Ising model on the square-kagome lattice, with J₁, J₂, J₄ and Y

The infinite square-kagome lattice has sites (−1,−1), (1,−1), (−1,1), (1,1) of type A and (3,0), (0,3) of type B, repeated with periods (6,0) and (0,6), with metric R² = x² + y². Each site has a spin σ = ±1, and H = Σ J σᵢσⱼ + Σ Y σᵢσⱼσₖσₗ, counting each pair once, with couplings labelled by symmetry class. Y acts on every image of the 4-site cluster (1,−1), (3,0), (−1,1), (1,1) (4/3 per site).

class | R² | example | pairs per site
1 | 4 | (−1,1) to (1,1), A–A | 2/3
2 | 5 | (1,1) to (3,0), A–B | 4/3
4 | 16 | (1,1) to (5,1), A–A | 2/3

Bound the ground-state energy per site, E₀, for (J₁, J₂, J₄, Y) = (5, 4, −1, −2), (4, 4, 1, −2), (3, −1, −2, 1) and (4, 3, 1, 1).

With spatial averages C = ⟨σᵢσⱼ⟩ and U = ⟨σᵢσⱼσₖσₗ⟩, the energy per site is E = (2/3)J₁C₁ + (4/3)J₂C₂ + (2/3)J₄C₄ + (4/3)YU. An inequality that holds in every state of a small cluster can be averaged over all the cluster's symmetry images. That makes it a linear constraint on these moments in any configuration, periodic or not. Below, a, b, c, … are the values on a cluster's sites, in order, and brackets give the classes of their pairs. Each step adds a constraint that the last optimum violates, and minimizes E again. The steps were picked from a wider search, with the final certificate known.

For (5, 4, −1, −2), E = (10/3)C₁ + (16/3)C₂ − (2/3)C₄ − (8/3)U. Term by term, E ≥ −12 at the moments (C₁, C₂, C₄, U) = (−1, −1, 1, 1).
On the triangle a (1,−1), b (3,0), c (1,1) [ac in class 1; ab, bc in 2], ⟨(a+b+c)²⟩ = 3 + 2C₁ + 4C₂ ≥ 1, as the sum is odd, so L₁ = 1 + C₁ + 2C₂ ≥ 0. It was −2 at the last optimum; now linear programming gives E ≥ −20/3 at (−1, 0, 1, 1).
On the 4-site cluster a (1,−1), b (3,0), c (−1,1), d (1,1), add these lines, whose means follow the arrows:
  cd → C₁
  −ab → −C₂
  −abcd → −U
Over 2⁴ states the least sum is −1, so L₂ = 1 + C₁ − C₂ − U ≥ 0. It was −1; now E ≥ −56/9 at (−1/3, −1/3, 1, 1).
On a (−1,−1), b (1,−1), c (3,0), d (−1,1), e (1,1), add:
  ad → C₁
  −(abce + bcde) → −2U
Over 2⁵ states the least sum is −1, so L₃ = 1 + C₁ − 2U ≥ 0. It was −4/3; now E ≥ −16/3 at (1, −1, 1, 1).
On the sites of L₂, add:
  −cd → −C₁
  ab → C₂
  −abcd → −U
Over 2⁴ states the least sum is −1, so L₄ = 1 − C₁ + C₂ − U ≥ 0. It was −2; now E ≥ −14/3 at (0, −1/2, 1, 1/2).
The certificate is E + 14/3 = (5/2)L₁ + (7/6)L₃ + (1/3)L₄ + (2/3)(1 − C₄), in which no term is negative. From above, a search of periodic cells suggests σ = +1 only where y ≡ 1 mod 4 (12-site cell). Per cell 4 of 8, 12 of 16 and 0 of 8 pairs are antiparallel, which matches the optimum, so E₀ = −14/3.
Relative to the ordering energy (a uniformly random configuration’s energy minus this one’s), 14/3, the gap went 157%, 43%, 33%, 14%, 0, and dropping one constraint reopens it to 100% (L₁), 33% (L₃) or 14% (L₄). For general couplings the multipliers are (J₁ + 3J₂ + Y)/6 on L₁, (J₁ − J₂ − 3Y)/6 on L₃, (J₂ − J₁ − Y)/3 on L₄ and −2J₄/3 on (1 − C₄). Varying J₄ alone, the proof holds for J₄ ≤ 0. Above 0 the structure is beaten by σ = −1 only where x + y ≡ 0, 4 mod 6 (6-site cell), with moments (0, −1/2, 0, 1/2).

For (4, 4, 1, −2), E = (8/3)C₁ + (16/3)C₂ + (2/3)C₄ − (8/3)U. With L₁ to L₄, E ≥ −14/3 at (0, −1/2, −1, 1/2).
On (3,0), (1,1), (5,1) [ab, ac in 2; bc in 4], (a+b+c)² ≥ 1 gives L₅ = 1 + 2C₂ + C₄ ≥ 0. It was −1; now E ≥ −4 at (0, −1/2, 0, 1/2).
The certificate is E + 4 = (11/6)L₁ + (7/6)L₃ + (1/3)L₄ + (2/3)L₅. Take σ = −1 only where x + y ≡ 0, 4 mod 6 (6-site cell). Per cell 2 of 4, 6 of 8 and 2 of 4 pairs are antiparallel, which matches the optimum, so E₀ = −4.
Relative to the ordering energy, 4, the gap went 17%, 0, and dropping one constraint reopens it to 83% (L₁), 39% (L₃), 17% (L₄) or 17% (L₅). As C₄ = −(3/4)L₁ + (1/4)L₃ − (1/2)L₄ + L₅, any configuration within ε of E₀ has −(3/2)ε ≤ C₄ ≤ (3/2)ε.

For (3, −1, −2, 1), E = 2C₁ − (4/3)C₂ − (4/3)C₄ + (4/3)U. With L₁ to L₅, E ≥ −6 at (−1, 1, 1, −1).
On the sites of L₁, (a−b+c)² ≥ 1 gives L₆ = 1 + C₁ − 2C₂ ≥ 0. It was −2; now E ≥ −14/3 at (−1, 0, 1, −1).
On the sites of L₂, add:
  cd → C₁
  ab → C₂
  abcd → U
Over 2⁴ states the least sum is −1, so L₇ = 1 + C₁ + C₂ + U ≥ 0. It was −1; now E ≥ −34/9 at (−1/3, 1/3, 1, −1).
On the sites of L₃, add:
  ad → C₁
  abce + bcde → 2U
Over 2⁵ states the least sum is −1, so L₈ = 1 + C₁ + 2U ≥ 0. It was −4/3; now E ≥ −10/3 at (−1, 0, 1, 0).
The certificate is E + 10/3 = (2/3)L₆ + (2/3)L₈ + (2/3)(1 + C₁) + (4/3)(1 − C₄). Take σ = +1 only at (0,−3), (−1,−1), (1,1), (5,1), (1,5), with periods (6,6), (6,−6) (12-site cell). Per cell 8 of 8, 8 of 16 and 0 of 8 pairs are antiparallel, which matches the optimum, so E₀ = −10/3.
Relative to the ordering energy, 10/3, the gap went 80%, 40%, 13%, 0, and dropping one constraint reopens it to 13% (L₆) or 13% (L₈). In this structure (0,9), (0,3), (3,6) and (3,0) and their periodic copies can each change at no cost, and no two share a term, so the residual entropy is at least (1/3) ln 2 per site.

For (4, 3, 1, 1), E = (8/3)C₁ + 4C₂ + (2/3)C₄ + (4/3)U. With L₁ to L₈, E ≥ −10/3 at (−1, 0, −1, 0).
The certificate is E + 10/3 = 2L₁ + (2/3)L₈ + (2/3)(1 + C₄). Take σ = −1 only where 2x + y ≡ 0, 1, 5 mod 6 (6-site cell). Per cell 4 of 4, 4 of 8 and 4 of 4 pairs are antiparallel, which matches the optimum, so E₀ = −10/3.
Relative to the ordering energy, 10/3, dropping one constraint reopens the gap to 13% (L₁). Dropping just L₈ costs nothing. For general couplings the multipliers are 2J₂/3 on L₁, 2Y/3 on L₈, (2J₁ − 2J₂ − 2Y)/3 on (1 + C₁) and 2J₄/3 on (1 + C₄). Varying J₂ alone, the proof holds for 0 ≤ J₂ ≤ 3.

The searches whose results were kept took 0.5 s.